Two-electron density-matrix bounds for isofulminic acid (HONC) with N–O at 2.2 Å, (10e, 9o)

The model geometry is planar Cs, with these bond lengths in Å: N–O 1.31; C–N 1.17; O–H 0.94. Angles: O–N–C 180°, H–O–N 110°. From there N–O is set to 2.2 Å, the pieces moving rigidly. H is the Coulomb Hamiltonian of 10 electrons in the 9 natural orbitals of a ¹A′ CASSCF/cc-pVDZ solution, with 6 inner orbitals (5 a′, 1 a″) kept full. This finite model is defined by its integrals in double precision, and its lower bounds say nothing about the continuum.

Orbitals (Cs labels; main atomic weights):
1 (a′): σ(O–H); O 2p 65%, H 1s 29%
2 (a′): σ(N–O, C–N); N 2p 40%, C 2s 25%, N 2s 25%
3 (a″): π(C–N); N 2p 58%, C 2p 42%
4 (a′): in-plane π(C–N); N 2p 58%, C 2p 41%
5 (a′): σ(N–O); O 2p 46%, C 2p 24%
6 (a′): σ*(N–O); O 2p 51%, C 2p 18%, N 2p 15%
7 (a″): π*(C–N); C 2p 58%, N 2p 42%
8 (a′): in-plane π*(C–N); C 2p 58%, N 2p 42%
9 (a′): σ*(O–H); H 1s 61%, O 2p 23%

The determinant Φ with occupations |222220000⟩ lies at −167.4109 hartree. E is H's lowest singlet eigenvalue, in millihartree (mEh) from there, and −E will be called the correlation energy. How closely does each positivity condition bound E, and what does it forbid?

Energy bounds are rounded outwards (lower ones down, upper ones up). The gaps and percentages that follow come from the printed numbers, and are rounded down where marked ≥.

⟨H⟩ is linear in the one- and two-electron density matrices (the moments), so its minimum under conditions that every state obeys is a lower bound, here certified in interval arithmetic. The minimizing moments are called the optimum. With annihilators a, occupations n = a†a and their total N, ⟨B†B⟩ ≥ 0 for any linear combination B of monomials aa (D), a†a† (Q) or a†a (G). For aaa (T1) or a†aa (T2), the three-electron terms cancel in ⟨B†B + BB†⟩ ≥ 0. The moments are spin-invariant, and obey the sum rules ⟨X(N − 10)⟩ = ⟨XS_z⟩ = 0 for X = 1 or a†a. So the 10 electrons form 15 singlet and 30 triplet pairs, and the 8 holes 10 and 18. The 990 distinct moments fill blocks of these sizes.
operators | A′ | A″
D, Q, spin 0 | 31 | 14
D, Q, spin 1 | 22 | 14
G, spin 0 | 53 | 28
G, spin 1 | 53 | 28
T1, spin 1/2 | 140 | 100
T1, spin 3/2 | 42 | 42
T2, spin 1/2 | 427 | 302
T2, spin 3/2 | 182 | 142

H couples Φ by V = 234 mEh to a function with occupations |222202000⟩ that lies Δ = 214 above it, so those two alone reach about Δ/2 − √(V² + Δ²/4) = −150. Full CI (2,744 ¹A′ functions) gives a state Ψ with the leading weights |222220000⟩ 0.631, |222202000⟩ 0.249, |211221100⟩ 0.013, |212121010⟩ 0.013, |221120110⟩ 0.012, |220220200⟩ 0.0099 and occupations 1.978, 1.940, 1.922, 1.921, 1.436, 0.608, 0.086, 0.086, 0.021. Ψ proves E ≤ −309.01 and is numerically exact, so a lower bound's gap to that is its own slack. Among cheaper upper bounds, CISD (133 functions) gives −252, CISDT (563 functions) gives −269 and CISDTQ (1,429 functions) gives −304.3.

In the ladder, Pauli caps each spin orbital at one electron. An eigenvalue is the least value of a condition's mean square over B with coefficients of norm 1, and the last column has those below −10⁻⁵ of the next two conditions, at each optimum.
conditions | E ≥ | gap | gap over −E | seconds | eigenvalues
D | −7767 | 7457.99 | 2414% | 1.0 | Q −4.0, G −20
D+Pauli | −5867 | 5557.99 | 1799% | 1.1 | Q −1.0, G −7.9
DQ | −2003 | 1693.99 | 548% | 1.0 | G −2.4, T1 −0.50
DG | −370.4 | 61.39 | 20% | 1.4 | Q −0.19, T1 −0.19
DQG | −339.0 | 29.99 | 9.7% | 1.5 | T1 −0.031, T2 −0.040
DQG+T1 | −319.62 | 10.61 | 3.4% | 3.8 | T2 −0.0075
DQG+T2 | −311.66 | 2.65 | 0.86% | 30 | T1 −0.00088
DQG+T1+T2 | −311.56 | 2.55 | 0.83% | 33 | –

D alone lets orbital 4 [in-plane π(C–N)] hold 4.89 electrons, and Pauli closes 25% of the D gap.

The D+Pauli optimum violates Q, for example on orbital 4 [in-plane π(C–N)]. For B = a†₄↑a†₄↓, B†B = (1−n₄↑)(1−n₄↓) = 1 − n₄↑ − n₄↓ + n₄↑n₄↓ has the mean 0.018 in Ψ, but −0.971 in that optimum. In all, Q closes 70% of the D+Pauli gap. Imposing this inequality alone gives E ≥ −5834, or 0.9% of the gain from Q.

The DQ optimum violates G, for example on orbitals 1 [σ(O–H)] and 7 [π*(C–N)]. For B = a†₁↑a₇↓, B†B = (1−n₁↑)n₇↓ = n₇↓ − n₁↑n₇↓ has the rounded mean 0.000 in Ψ, but −0.324 in that optimum. In all, G closes 98% of the DQ gap. Imposing this inequality alone gains next to nothing. All of G on these 2 orbitals gains next to nothing.

The DG optimum violates Q, for example on orbitals 2 [σ(N–O, C–N)], 5 [σ(N–O)] and 6 [σ*(N–O)]. Take B₁ = a†₆↑a†₆↓, B₂ = a†₅↑a†₅↓ and B₃ = a†₂↑a†₂↓.
rounded mean of | Ψ | DG
B₁†B₁ = (1−n₆↑)(1−n₆↓) = 1 − n₆↑ − n₆↓ + n₆↑n₆↓ | 0.675 | 0.578
B₂†B₂ = (1−n₅↑)(1−n₅↓) = 1 − n₅↑ − n₅↓ + n₅↑n₅↓ | 0.269 | 0.203
B₃†B₃ = (1−n₂↑)(1−n₂↓) = 1 − n₂↑ − n₂↓ + n₂↑n₂↓ | 0.008 | 0.023
B₁†B₂ = a₆↓a₆↑a†₅↑a†₅↓ = a†₅↑a†₅↓a₆↓a₆↑ | −0.424 | −0.352
B₁†B₃ = a₆↓a₆↑a†₂↑a†₂↓ = a†₂↑a†₂↓a₆↓a₆↑ | −0.025 | −0.113
B₂†B₃ = a₅↓a₅↑a†₂↑a†₂↓ = a†₂↑a†₂↓a₅↓a₅↑ | 0.016 | −0.042
For B = B₁ + B₂ + B₃, the last column gives ⟨B†B⟩ = 0.578 + 0.203 + 0.023 − 2×0.352 − 2×0.113 − 2×0.042 = −0.210, against 0.086 in Ψ. In all, Q closes 51% of the DG gap. Imposing this 3×3 block alone gives E ≥ −368.4, or 6.4% of the gain from Q. All of Q on these 3 orbitals gives E ≥ −358.0, or 39% of that gain.

The DQG optimum violates T1, for example on orbitals 3 [π(C–N)] and 7 [π*(C–N)]. For B = a₇↑a₃↓a₃↑ (braces are anticommutators), {B†, B} = n₃↑n₃↓n₇↑ + (1−n₃↑)(1−n₃↓)(1−n₇↑) = 1 − n₃↑ − n₃↓ − n₇↑ + n₃↑n₃↓ + n₃↑n₇↑ + n₃↓n₇↑ has the mean 0.004 in Ψ, but −0.009 in that optimum. In all, T1 closes 65% of the DQG gap. Imposing this inequality alone gives E ≥ −338.5, or 2.6% of the gain from T1. All of T1 on these 2 orbitals gives E ≥ −338.5, or 2.6% of that gain.

The DQG optimum violates T2, for example on orbitals 3 [π(C–N)], 4 [in-plane π(C–N)], 7 [π*(C–N)] and 8 [in-plane π*(C–N)]. Take B₁ = a†₈↓a₇↓a₄↑ and B₂ = a†₈↓a₈↑a₃↓.
rounded mean of | Ψ | DQG
{B₁†, B₁} = n₄↑n₇↓(1−n₈↓) + (1−n₄↑)(1−n₇↓)n₈↓ = n₈↓ + n₄↑n₇↓ − n₄↑n₈↓ − n₇↓n₈↓ | 0.050 | 0.047
{B₂†, B₂} = n₃↓n₈↑(1−n₈↓) + (1−n₃↓)(1−n₈↑)n₈↓ | 0.019 | 0.003
{B₁†, B₂} = [(1−n₈↓) + n₈↓]a†₄↑a†₇↓a₈↑a₃↓ = a†₄↑a†₇↓a₈↑a₃↓ | −0.018 | −0.028
In the last column the cross term's size exceeds the Cauchy–Schwarz limit √(0.047×0.003) = 0.012. For B = B₁ + 2B₂, ⟨B†B + BB†⟩ = 0.047 + 4×0.003 − 4×0.028 = −0.053, against 0.054 in Ψ. In all, T2 closes 91% of the DQG gap. Imposing this 2×2 block alone gives E ≥ −338.3, or 2.6% of the gain from T2. All of T2 on these 4 orbitals gives E ≥ −333.9, or 19% of that gain.

The DQG+T1 optimum violates T2, for example on orbitals 1 [σ(O–H)], 7 [π*(C–N)] and 9 [σ*(O–H)]. Take B₁ = a†₇↓a₉↑a₁↓ and B₂ = a†₇↑a₉↑a₁↑.
rounded mean of | Ψ | DQG+T1
{B₁†, B₁} = n₁↓(1−n₇↓)n₉↑ + (1−n₁↓)n₇↓(1−n₉↑) = n₇↓ − n₁↓n₇↓ + n₁↓n₉↑ − n₇↓n₉↑ | 0.0007 | −0.0002
{B₂†, B₂} = n₁↑(1−n₇↑)n₉↑ + (1−n₁↑)n₇↑(1−n₉↑) | 0.0005 | −0.0003
{B₁†, B₂} = −[n₉↑ + (1−n₉↑)]a†₁↓a†₇↑a₇↓a₁↑ = −a†₁↓a†₇↑a₇↓a₁↑ | 0.0000 | −0.0009
The last column's −0.0003 for B₂ is already impossible, and the cross term makes it worse. For B = B₁ + B₂, ⟨B†B + BB†⟩ = −0.0002 − 0.0003 − 2×0.0009 = −0.0023, against 0.0012 in Ψ. In all, T2 closes 76% of the DQG+T1 gap. Imposing this 2×2 block alone gains next to nothing. All of T2 on these 3 orbitals gains next to nothing.

The optima's moments, here and above, are uncertified. In this selection, n with no arrow counts both spins, and S is an orbital's spin.
rounded mean of | Ψ | DQG+T1+T2 | DQG+T1 | DQG | DQ
n₁ | 1.978 | 1.978 | 1.976 | 1.974 | 1.001
n₂ | 1.940 | 1.937 | 1.936 | 1.919 | 1.563
n₃ | 1.922 | 1.917 | 1.900 | 1.890 | 1.425
n₄ | 1.921 | 1.917 | 1.900 | 1.890 | 1.367
n₅ | 1.436 | 1.438 | 1.448 | 1.462 | 1.129
n₆ | 0.608 | 0.609 | 0.624 | 0.635 | 1.107
n₇ | 0.086 | 0.091 | 0.096 | 0.103 | 0.683
n₈ | 0.086 | 0.091 | 0.096 | 0.102 | 0.724
n₉ | 0.021 | 0.022 | 0.023 | 0.024 | 1.000
a†₆↑a†₆↓a₅↓a₅↑ | −0.424 | −0.420 | −0.411 | −0.400 | −0.177
a†₇↑a†₇↓a₃↓a₃↑ | −0.124 | −0.127 | −0.135 | −0.128 | −0.187
a†₈↑a†₈↓a₄↓a₄↑ | −0.123 | −0.126 | −0.134 | −0.128 | −0.160
S₃·S₇ | −0.021 | −0.021 | −0.021 | −0.026 | 0.000
S₄·S₈ | −0.021 | −0.020 | −0.021 | −0.025 | 0.001

So −311.56 ≤ E ≤ −309.01. CISD provably holds at least 252/339.0 ≥ 74.3% of the correlation energy by DQG, and 252/311.56 ≥ 80.8% by DQG+T1+T2.